Quantum bond vibrations in a C₂₁H₁₅ skeleton with two six-membered rings, one seven-membered ring and one eight-membered ring

In a Su–Schrieffer–Heeger model without Coulomb terms, 21 π electrons in all, each of spin ½, move on 21 carbon atoms, bonded along 1–2–3–4–5–6–7–8–9–10–11–1, 3–8, 5–17–16–15–14–13–12–6, 14–21–20–19–18–15. The one-electron matrix h has −t on each of the 24 bonds, and each t is the coordinate of its own untruncated oscillator, with the potential (t − 1)²/κ and the quantum ω. In units of an unstrained bond's hopping, κ = 1 and ω = 0.05. Enclose the ground energy E, counted from the free oscillators' zero-point energy.

Bounds are rounded outwards (lower ones down, upper ones up), and both terms of a bond's energy are rounded so as to lower it. The tables' gaps come from the printed numbers.

At t = 1, det(x + h) = (x − 1)(x⁹ + 5x⁸ + 2x⁷ − 23x⁶ − 27x⁵ + 27x⁴ + 45x³ − x² − 15x − 3)(x¹¹ − 4x¹⁰ − 5x⁹ + 33x⁸ − 96x⁶ + 28x⁵ + 118x⁴ − 34x³ − 56x² + 7x + 4). The occupied Hückel levels are −2.419, −2.230, −1.886, −1.601, −1.454, −1.373, −1.250, −1.000, −0.667, −0.345, 0.236, the last singly, which before rounding give −28.215. A Lewis structure that doubles 1–11, 3–8, 4–5, 6–7, 9–10, 12–13, 14–21, 15–18, 16–17, 19–20, at t = 2, gives E ≤ −10·3 = −30.

At any geometry the electrons' energy is at least −tr|X|, with X = h − μ, and tr|X| ≤ tr(A + XA⁻¹X)/2 for every matrix A > 0. That is quadratic in the t's, so H lies above a set of softened harmonic oscillators. For μ = 0 and a diagonal A, each atom adds −A/2. A bond gains −ct², with c the mean of 1/A on its two atoms, and its ground energy is −c/(1 − κc) + (ω/2)(√(1 − κc) − 1).
A = 2.5, as in McClelland's bound, gives E ≥ −21·1.25 − 24(0.6667 + 0.0057) = −42.3876. Better, take A = 2.4 on the 15 atoms with two bonds and 2.8 on the six atoms with three bonds:
nine bonds of type 2–2: c = 5/12, 1 − κc = 7/12, energy −0.7143 − 0.006
twelve bonds of type 2–3: c = 65/168, 1 − κc = 103/168, energy −0.6311 − 0.0055
three bonds of type 3–3: c = 5/14, 1 − κc = 9/14, energy −0.5556 − 0.005
So E ≥ −(15·2.4 + 6·2.8)/2 − 9·0.7203 − 12·0.6366 − 3·0.5606 = −42.2037.

From above, relaxing the bonds to t = 1 + κp, with p the bond order, moves the levels to −3.77, −3.52, −2.99, −2.57, −2.35, −2.22, −1.90, −1.63, −1.22, −0.84, 0.31, at an elastic cost of 8.803. From the unrounded levels, that determinant gives E ≤ −36.912, and mixing in states with one phonon and one electron–hole pair gives E ≤ −36.968 (30 ms). The tables give upper minus lower bound relative to the upper bound's gain over Hückel, here 8.753. The choice A = |X|, with μ at the Fermi level, makes the inequality exact at one geometry, but here μ lies on the half-filled level, so |X| is singular. The first two rows are worked above, and the last bound is a separate certificate with a full matrix A.
A | E ≥ | gap
a number | −42.3876 | 62%
by number of bonds | −42.2037 | 60%
optimized (0.5 s) | −37.431 | 5.3%

The optimized A leaves frequencies of 0.04 to 0.80 times ω. Against the determinant it loses 0.519, 51% of that in the potential's minimum and 49% in zero-point energy, while the phonon admixture gains 0.056. Uncertified:
bonds | relaxed t | mean t in the lower bound
1–2, 9–10 | 1.73 | 1.69
1–11, 10–11 | 1.59 | 1.58
2–3, 8–9 | 1.44 | 1.48
3–4, 7–8 | 1.61 | 1.58
3–8 | 1.53 | 1.49
4–5, 6–7 | 1.64 | 1.67
5–6 | 1.56 | 1.51
5–17, 6–12 | 1.34 | 1.36
12–13, 16–17 | 1.89 | 1.86
13–14, 15–16 | 1.32 | 1.34
14–15 | 1.58 | 1.57
14–21, 15–18 | 1.65 | 1.64
18–19, 20–21 | 1.65 | 1.66
19–20 | 1.67 | 1.65

one change | range of relaxed t | E ≥, optimized A | E ≤ | gap
ω = 0.03 | as above | −37.330 | −36.946 | 4.4%
ω = 0.3 | as above | −38.595 | −37.193 | 16%
ω = 0.5 | as above | −39.415 | −37.337 | 23%
ω = 1 | as above | −41.271 | −37.623 | 39%
κ = 0.1 | 1.04 to 1.08 | −29.184 | −29.083 | 12%
κ = 0.2 | 1.08 to 1.17 | −30.103 | −29.953 | 8.6%
κ = 0.3 | 1.11 to 1.25 | −31.015 | −30.824 | 7.3%
κ = 1.2 | 1.37 to 2.08 | −39.290 | −38.737 | 5.3%
κ = 1.5 | 1.43 to 2.37 | −42.099 | −41.403 | 5.3%